The order of the 1s 2ℓ levels of the two-electron ion with Z = 1.5

Two electrons move in continuous space around a fixed nucleus of charge 1.5. In atomic units,
H = p₁²/2 + p₂²/2 − 1.5/r₁ − 1.5/r₂ + 1/r₁₂.
Without the repulsion, the lowest ³S, the second ¹S, the lowest ³P° and the lowest ¹P° levels coincide, in the shell 1s 2ℓ. The superscripts 1 and 3 mean symmetry and antisymmetry in the positions of 1 and 2. The mark ° means odd parity. In all these sectors the continuum starts at E∞ = −1.125, the 1s energy of the one-electron ion. Prove in which order the levels lie, by enclosing their binding energies B = E∞ − E.

Bounds and intervals are rounded outwards (lower ends down, upper ends up). So are the percentages, which come from the printed intervals.

First-order perturbation theory, which proves no order, starts from B = 0.2813 and raises the energies by these amounts:
level | direct repulsion | exchange | B
³S | 0.3148 | −0.0329 | −0.0006
¹S | 0.3148 | 0.0329 | −0.0664
³P° | 0.3642 | −0.0256 | −0.0573
¹P° | 0.3642 | 0.0256 | −0.1085
It suggests the energy order ³S < ³P° < ¹S < ¹P°.

A proof needs an upper bound on one level to fall below a lower bound on another. Bazley's projection replaces 1/r₁₂ by the inverse of the matrix of r₁₂ on j hydrogenic states, which by Cauchy–Schwarz lowers every level. It bounds B for each level and for the next one of its sector:
level | j | B ≤ | next level's B ≤ | exponents of r₁, r₂ in its trial function
³S | 7 | 0.0558 | 0.0199 | (1.5, 0.42) (1.7, 1.7)
¹S | 10 | 0.0468 | 0.0179 | (1.5, 0.42) (1.7, 1.7)
³P° | 8 | 0.0352 | 0.0151 | (1.5, 0.42) (1.7, 1.7)
¹P° | 8 | 0.0329 | 0.0144 | (1.5, 0.42) (1.7, 1.7)

With ρ the bound on the next level, Temple's inequality E ≥ ⟨H⟩ − σ²/(ρ − ⟨H⟩) turns a function of small variance σ² into a lower bound, and Lehmann's method picks the best one. Rayleigh–Ritz gives the upper bound. The functions are those exponentials times angular factors and polynomials of degree up to Ω in r₁, r₂, r₁₂. Some exponents were tuned beforehand with dozens of terms, which the times leave out. Brackets give the best interval for B so far, Bazley's bound included. A level is refined, up to Ω = 11 or 380 terms, only while its interval overlaps another's, and otherwise keeps its last one.
Ω = 1 (up to 4 terms, 0.07 s): ³S [0.0518, 0.0558], ¹S [0.0326, 0.0468], ³P° [0.0306, 0.0352], ¹P° [0.0290, 0.0329]. In energy, this puts ³S below ¹S, ³P° and ¹P°.
Ω = 2 (up to 12 terms, 0.2 s): ¹S [0.0406, 0.0468], ³P° [0.0326, 0.0352], ¹P° [0.0308, 0.0329]. In energy, this puts ¹S below ³P° and ¹P°.
Ω = 3 (up to 28 terms, 0.3 s): ³P° [0.03283, 0.03409], ¹P° [0.03119, 0.03268]. In energy, this puts ³P° below ¹P°.

So the energies obey ³S < ¹S < ³P° < ¹P°. Between neighbours whose order is proved, B falls by 9.6 to 28% from ³S to ¹S, 16 to 30% from ¹S to ³P° and 0.45 to 8.6% from ³P° to ¹P°. First order misplaces ³P° below ¹S.